A quantum dot of 23 unit cubes in four layers

Layer 1:
· · · ·
· · · ·
A B · ·
· · · ·

Layer 2:
· · · ·
C · · ·
D E F ·
G H · ·

Layer 3:
· I J ·
K L M ·
N O P ·
Q R · ·

Layer 4:
· · · ·
· · S T
· U V W
· · · ·

Layers are stacked along z, with x to the right and y up the page. Bound the lowest eigenvalue λ of the continuum −∇² in the union of A to W, with ψ = 0 on its surface. How is the kinetic energy shared between the directions?

Bounds, including the ranges in percent, are rounded outwards (lower ones down, upper ones up). Gaps and those ranges come from the printed bounds.

Enlarging the dot lowers λ, so the enclosing 4×4×4 box gives λ ≥ π²(1/16 + 1/16 + 1/16) ≥ 1.850. The ball of the same volume 23, with a radius just under 1.7642, lies lower too (Faber–Krahn), so λ ≥ π²/1.7642² ≥ 3.171. Along a wall-to-wall chord of length ℓ, the kinetic energy is at least π²/ℓ² per unit probability. Summed over the axis-parallel chords through a point, 1/ℓ² is 1/16 + 1/16 + 1/9 = 17/72 in O; 1/9 + 1/9 + 1/9 = 1/3 in D, N and P; 1/16 + 1/9 + 1/4 = 61/144 in E; 1/9 + 1/9 + 1/4 = 17/36 in K, M and V; 1/16 + 1/4 + 1/4 = 9/16 in R; 1/9 + 1/4 + 1/4 = 11/18 in G and Q; and no less in A, B, C, F, H, I, J, L, S, T, U and W. So λ ≥ 17π²/72 ≥ 2.330.

A plane section, which costs at least its own lowest level (certified separately), can replace two of the chords. Each cube then pays for its section and for the chord normal to it.

normal | sections and their lower bounds | a cheapest cube | λ ≥
x | ACDGKNQ 3.26; BEHILORU 4.14; FJMPSV 4.47; TW 12.33 | D: 3.26 + π²/9 | 4.35
y | ABDEFNOPUVW 2.29; GHQR 4.93; CKLMST 8.44; IJ 12.33 | O: 2.29 + π²/16 | 2.90
z | IJKLMNOPQR 2.31; CDEFGH 4.47; STUVW 4.69; AB 12.33 | O: 2.31 + π²/16 | 2.92

The inscribed 2×2×2 box DEGHNOQR gives λ ≤ 3π²/4 ≤ 7.403. A better trial state mixes the normalized ground states of four boxes, each extended by zero: u₁ on DEGHNOQR (2×2×2, level 7.403), u₂ on CDGKNQ (1×3×2, level 13.44), u₃ on EFOPUV (2×1×3, level 13.44) and u₄ on KLMNOP (3×2×1, level 13.44). Where they overlap, (∫uᵢuⱼ, ∫∇uᵢ·∇uⱼ) is (0.486, 2.94) for u₁u₂; (0.154, 0.170) for u₁u₃ and u₁u₄; (0.174, 0.812) for u₂u₄; (0.348, 1.63) for u₃u₄. These are rounded to the safe side, and ψ = 10u₁ + u₂ + 2u₃ + 2u₄ has ∫ψ² ≥ 134.52 and ∫|∇ψ|² ≤ 949.948, so λ ≤ 7.062.

Hersch's method gives each shared face its own number p, and adds p∫ψ² over that face to the energy on one side and −p∫ψ² on the other, which changes nothing in total. Each cube then separates into intervals with these Robin coefficients at their ends (∞ at walls), and λ is at least the lowest cube's level. The table gives each interval's two coefficients and its ground state, with rounded constants and coordinates measured within the cube, and adds up the exact levels, each rounded down.

cube | x ends: ground state | y | z | level ≥
A | (∞, 0): sin(πx/2) | (∞, ∞): sin(πy) | (∞, −2.6): sinh(2.57z) | 2.46 + 9.86 − 6.61 = 5.71
B | (0, ∞): cos(πx/2) | (∞, ∞): sin(πy) | (∞, −2.6): sinh(2.57z) | 2.46 + 9.86 − 6.61 = 5.71
C | (∞, ∞): sin(πx) | (−2.3, ∞): sinh(2.25(1−y)) | (∞, −0.7): sin(0.921z) | 9.86 − 5.06 + 0.84 = 5.64
D | (∞, 0.1): sin(1.63x) | (0.5, 2.3): sin(1.38(1−y) + 0.54) | (2.6, −0.2): sin(1.01z + 0.37) | 2.66 + 1.90 + 1.01 = 5.57
E | (−0.1, 2.1): sin(1.02(1−x) + 0.45) | (0.9, ∞): sin(1.99(1−y)) | (2.6, −0.4): sin(0.810z + 0.30) | 1.04 + 3.97 + 0.65 = 5.66
F | (−2.1, ∞): sinh(2.03(1−x)) | (∞, ∞): sin(πy) | (∞, −1): z | −4.12 + 9.86 = 5.74
G | (∞, −0.3): sin(1.35x) | (∞, −0.5): sin(1.17y) | (∞, 0): sin(πz/2) | 1.82 + 1.35 + 2.46 = 5.63
H | (0.3, ∞): sin(1.74(1−x)) | (∞, −0.9): sin(0.542y) | (∞, −0.1): sin(1.50z) | 3.03 + 0.29 + 2.26 = 5.58
I | (∞, 0): sin(πx/2) | (−2.6, ∞): sinh(2.57(1−y)) | (∞, ∞): sin(πz) | 2.46 − 6.61 + 9.86 = 5.71
J | (0, ∞): cos(πx/2) | (−2.6, ∞): sinh(2.57(1−y)) | (∞, ∞): sin(πz) | 2.46 − 6.61 + 9.86 = 5.71
K | (∞, 0.2): sin(1.69x) | (−1.3, ∞): sinh(0.978(1−y)) | (0.7, ∞): sin(1.92(1−z)) | 2.85 − 0.96 + 3.68 = 5.57
L | (−0.2, −0.2): cosh(0.643x − 0.32) | (−1.9, 2.6): sinh(1.89(1−y) + 0.92) | (∞, ∞): sin(πz) | −0.42 − 3.56 + 9.86 = 5.88
M | (0.2, ∞): sin(1.69(1−x)) | (−1.3, 2.6): sinh(1.22(1−y) + 0.51) | (∞, 1.1): sin(2.06z) | 2.85 − 1.50 + 4.24 = 5.59
N | (∞, −0.5): sin(1.17x) | (0.4, 1.3): cos(1.17y − 0.33) | (0.2, ∞): sin(1.69(1−z)) | 1.35 + 1.36 + 2.85 = 5.56
O | (0.5, 1.1): cos(1.16x − 0.41) | (1.1, 1.9): cos(1.52y − 0.63) | (0.4, 2.7): sin(1.38(1−z) + 0.47) | 1.35 + 2.31 + 1.90 = 5.56
P | (−1.1, ∞): sinh(0.553(1−x)) | (∞, 1.3): sin(2.12y) | (1, 0.7): cos(1.21z − 0.69) | −0.31 + 4.49 + 1.47 = 5.65
Q | (∞, −0.4): sin(1.26x) | (∞, −0.4): sin(1.26y) | (0, ∞): cos(πz/2) | 1.59 + 1.59 + 2.46 = 5.64
R | (0.4, ∞): sin(1.79(1−x)) | (∞, −1.1): sinh(0.553y) | (0.1, ∞): sin(1.63(1−z)) | 3.20 − 0.31 + 2.66 = 5.55
S | (∞, 2.7): sin(2.41x) | (−0.9, ∞): sin(0.542(1−y)) | (−1.1, ∞): sinh(0.553(1−z)) | 5.81 + 0.29 − 0.31 = 5.79
T | (−2.7, ∞): sinh(2.67(1−x)) | (0.4, ∞): sin(1.79(1−y)) | (∞, ∞): sin(πz) | −7.16 + 3.20 + 9.86 = 5.90
U | (∞, 0.3): sin(1.74x) | (∞, ∞): sin(πy) | (−2.7, ∞): sinh(2.67(1−z)) | 3.03 + 9.86 − 7.16 = 5.73
V | (−0.3, 2.4): sin(0.891(1−x) + 0.36) | (∞, 0.9): sin(1.99y) | (−0.7, ∞): sin(0.921(1−z)) | 0.79 + 3.97 + 0.84 = 5.60
W | (−2.4, ∞): sinh(2.36(1−x)) | (∞, −0.4): sin(1.26y) | (∞, ∞): sin(πz) | −5.56 + 1.59 + 9.86 = 5.89

Hence λ ≥ 5.55, set by R, which beats the planes' 4.35. Subdividing tightens this. Each row below uses the optimal p on its grid for the lower bound, and Rayleigh–Ritz with piecewise triquadratic functions for the upper one. Graded parts grow as 1:3:5 from both ends.

parts per side | numbers p | functions | lower | upper | gap/upper | time
1 | 36 | 75 | 5.62 | 6.42 | 12% | 10 ms
2 equal | 420 | 991 | 5.85 | 6.31 | 7.3% | 60 ms
4 equal | 3888 | 9759 | 6.04 | 6.26 | 3.5% | 1.0 s
4 graded | 3888 | 9759 | 6.10 | 6.25 | 2.4% | 1.1 s
6 graded | 13716 | 35135 | 6.163 | 6.238 | 1.2% | 15 s

Let T be the ground state's kinetic energy along one axis. Multiplying that term by t is the same as dividing lengths along the axis by √t, and the new level is at most 6.238 + (t − 1)T.

axis | t | lower | upper | hence
x | 0.64 | 5.36 | 5.50 | T ≤ 2.44
x | 1.44 | 6.91 | 7.09 | T ≥ 1.52
y | 0.64 | 5.24 | 5.38 | T ≤ 2.78
y | 1.44 | 6.96 | 7.13 | T ≥ 1.64
z | 0.64 | 5.30 | 5.43 | T ≤ 2.61
z | 1.44 | 6.93 | 7.11 | T ≥ 1.57

With 6.163 ≤ λ ≤ 6.238, T is 24% to 40% of λ along x (the best trial state has 31.9%), 26% to 46% of λ along y (the best trial state has 34.7%) and 25% to 43% of λ along z (the best trial state has 33.4%).